Ground-state bootstrap of a Kerr oscillator with two- and four-photon driving

A bosonic mode a has, with no cut-off on the number of quanta,
  H = 0.25a†³a³ + 0.5a†²a² − 3(a†² + a²) − 0.25(a†⁴ + a⁴).
Bound its lowest eigenvalue E₀ on both sides.

Bounds, including derived ones, are rounded outwards (lower ones down, upper ones up). Widths and growth factors come from the printed numbers, and keep two significant digits.

Means are taken in a ground state, averaged over a → −a and complex conjugation, so they are real. The equation of motion is
  [a, H] = 0.75a†²a³ − a†³ + a†a² − 6a†
For y(m, n) = ⟨a†ᵐaⁿ⟩, stationarity is the recursion
  0.75(m − n) y(m + 2, n + 2) + n y(m + 3, n − 1) + 0.25(m − n)(3m + 3n + 1) y(m + 1, n + 1) − m y(m − 1, n + 3) + 1.5n(n − 1) y(m + 2, n − 2) + 6n y(m + 1, n − 1) + 0.25(m − n)(m² + mn + n² − m − n) y(m, n) − 6m y(m − 1, n + 1) − 1.5m(m − 1) y(m − 2, n + 2) + n(n − 2)(n − 1) y(m + 1, n − 3) + 3n(n − 1) y(m, n − 2) − 3m(m − 1) y(m − 2, n) − m(m − 2)(m − 1) y(m − 3, n + 1) + 0.25n(n − 3)(n − 2)(n − 1) y(m, n − 4) − 0.25m(m − 3)(m − 2)(m − 1) y(m − 4, n) = 0
Some of its first cases, as ⟨[O, H]⟩ = 0, are
  O = a²: 1.5⟨a†²a⁴⟩ + 1.5⟨a†a³⟩ − 2⟨a²⟩ − 12⟨a†a⟩ − 6 = 0
  O = a†a³: 1.5⟨a†³a⁵⟩ + ⟨a⁶⟩ + 3.5⟨a†²a⁴⟩ + 6⟨a⁴⟩ − 4.5⟨a†a³⟩ − 18⟨a†²a²⟩ − 6⟨a²⟩ − 18⟨a†a⟩ = 0
  O = a⁴: 3⟨a†²a⁶⟩ + 13⟨a†a⁵⟩ − 4⟨a†³a³⟩ + 12⟨a⁴⟩ − 24⟨a†a³⟩ − 18⟨a†²a²⟩ − 36⟨a²⟩ − 24⟨a†a⟩ − 6 = 0
  O = a†a⁵: 3⟨a†³a⁷⟩ + ⟨a⁸⟩ + 19⟨a†²a⁶⟩ − 5⟨a†⁴a⁴⟩ + 6⟨a⁶⟩ + 25⟨a†a⁵⟩ − 30⟨a†²a⁴⟩ − 30⟨a†³a³⟩ − 60⟨a†a³⟩ − 60⟨a†²a²⟩ − 30⟨a†a⟩ = 0
No operator lowers the ground energy, so ⟨O†[H, O]⟩ ≥ 0:
  O = a: −0.75⟨a†³a³⟩ + ⟨a⁴⟩ − ⟨a†²a²⟩ + 6⟨a²⟩ ≥ 0
  O = a†: 0.75⟨a†³a³⟩ − ⟨a⁴⟩ + 3.25⟨a†²a²⟩ − 6⟨a²⟩ + 2⟨a†a⟩ ≥ 0
  O = a†a: 4⟨a⁴⟩ + 12⟨a²⟩ ≥ 0
  O = a²: −1.5⟨a†⁴a⁴⟩ + 2⟨a†a⁵⟩ − 3.5⟨a†³a³⟩ + 3⟨a⁴⟩ + 12⟨a†a³⟩ − ⟨a†²a²⟩ + 6⟨a²⟩ ≥ 0
  O = a†²: 1.5⟨a†⁴a⁴⟩ − 2⟨a†a⁵⟩ + 15.5⟨a†³a³⟩ − 7⟨a⁴⟩ − 12⟨a†a³⟩ + 40⟨a†²a²⟩ − 30⟨a²⟩ + 25⟨a†a⟩ + 2 ≥ 0

By themselves, squares O†O with O above degree 3 add nothing, since their leading terms can't cancel. They count in the rows that impose both ⟨O†O⟩ ≥ 0 and ⟨O†[H, O]⟩ ≥ 0. The table has the least and greatest ⟨H⟩ that the constraints allow, for all O up to a degree, from exactly checked semidefinite duals. The width between them is relative to 0.0654, the best upper bound's gain over the best coherent state, whose energy is about −11.3137.

constraints | free moments | lower | upper | width | seconds
squares only | 9 | −11.4187 | none | — | 0.02
both, degree 3 | 12 | −11.4173 | −8.9331 | 38 | 0.05
both, degree 4 | 15 | −11.4056 | −11.3252 | 1.2 | 0.07
both, degree 5 | 18 | −11.3791174 | −11.3473 | 0.49 | 0.1
both, degree 6 | 21 | −11.3791160615 | −11.3483 | 0.47 | 0.2
both, degree 7 | 24 | −11.3791160604 | −11.37911539 | 1.0×10⁻⁵ | 0.5
both, degree 8 | 27 | −11.3791160604 | −11.3791160603 | 1.5×10⁻⁹ | 0.6

A trial state with 70 oscillator states gives E₀ ≤ −11.3791160603. With constraints left out at degree 7, and a looser tolerance that alone can cost up to 7×10⁻¹⁰, each bound's distance from the opposite end of the best interval, [−11.3791160604, −11.3791160603], grows by the factor in brackets:

restriction | lower | upper
O above degree 3 only annihilates | −11.4033 (×2.4×10⁸) | −11.3162 (×94000)
O above degree 3 has at most one creation operator | −11.379162 (×4.6×10⁵) | −11.3421 (×55000)
⟨O†[H, O]⟩ ≥ 0 only to degree 6, stationarity kept | −11.3791160608 (×5.0) | −11.3493 (×44000)
⟨O†O⟩ only to degree 6 | −11.3791160606 (×3.0) | −11.37814 (×1500)

With ⟨H⟩ at most the trial state's energy, the constraints bound other means, beside uncertified values.

mean of | certified at degree 7 | an optimum with squares only
a†a | [2.83690, 2.83691] | 2.84
a†²a² | [7.98391, 7.98392] | 8.03
a†² + a² | [5.64587, 5.64588] | 5.66

The best coherent state, rounded to a = 1.7, gives E₀ ≤ −11.3056. The ratio ⟨a†²a²⟩/⟨a†a⟩² is in [0.9920, 0.9921], so the number distribution is narrower than Poisson's.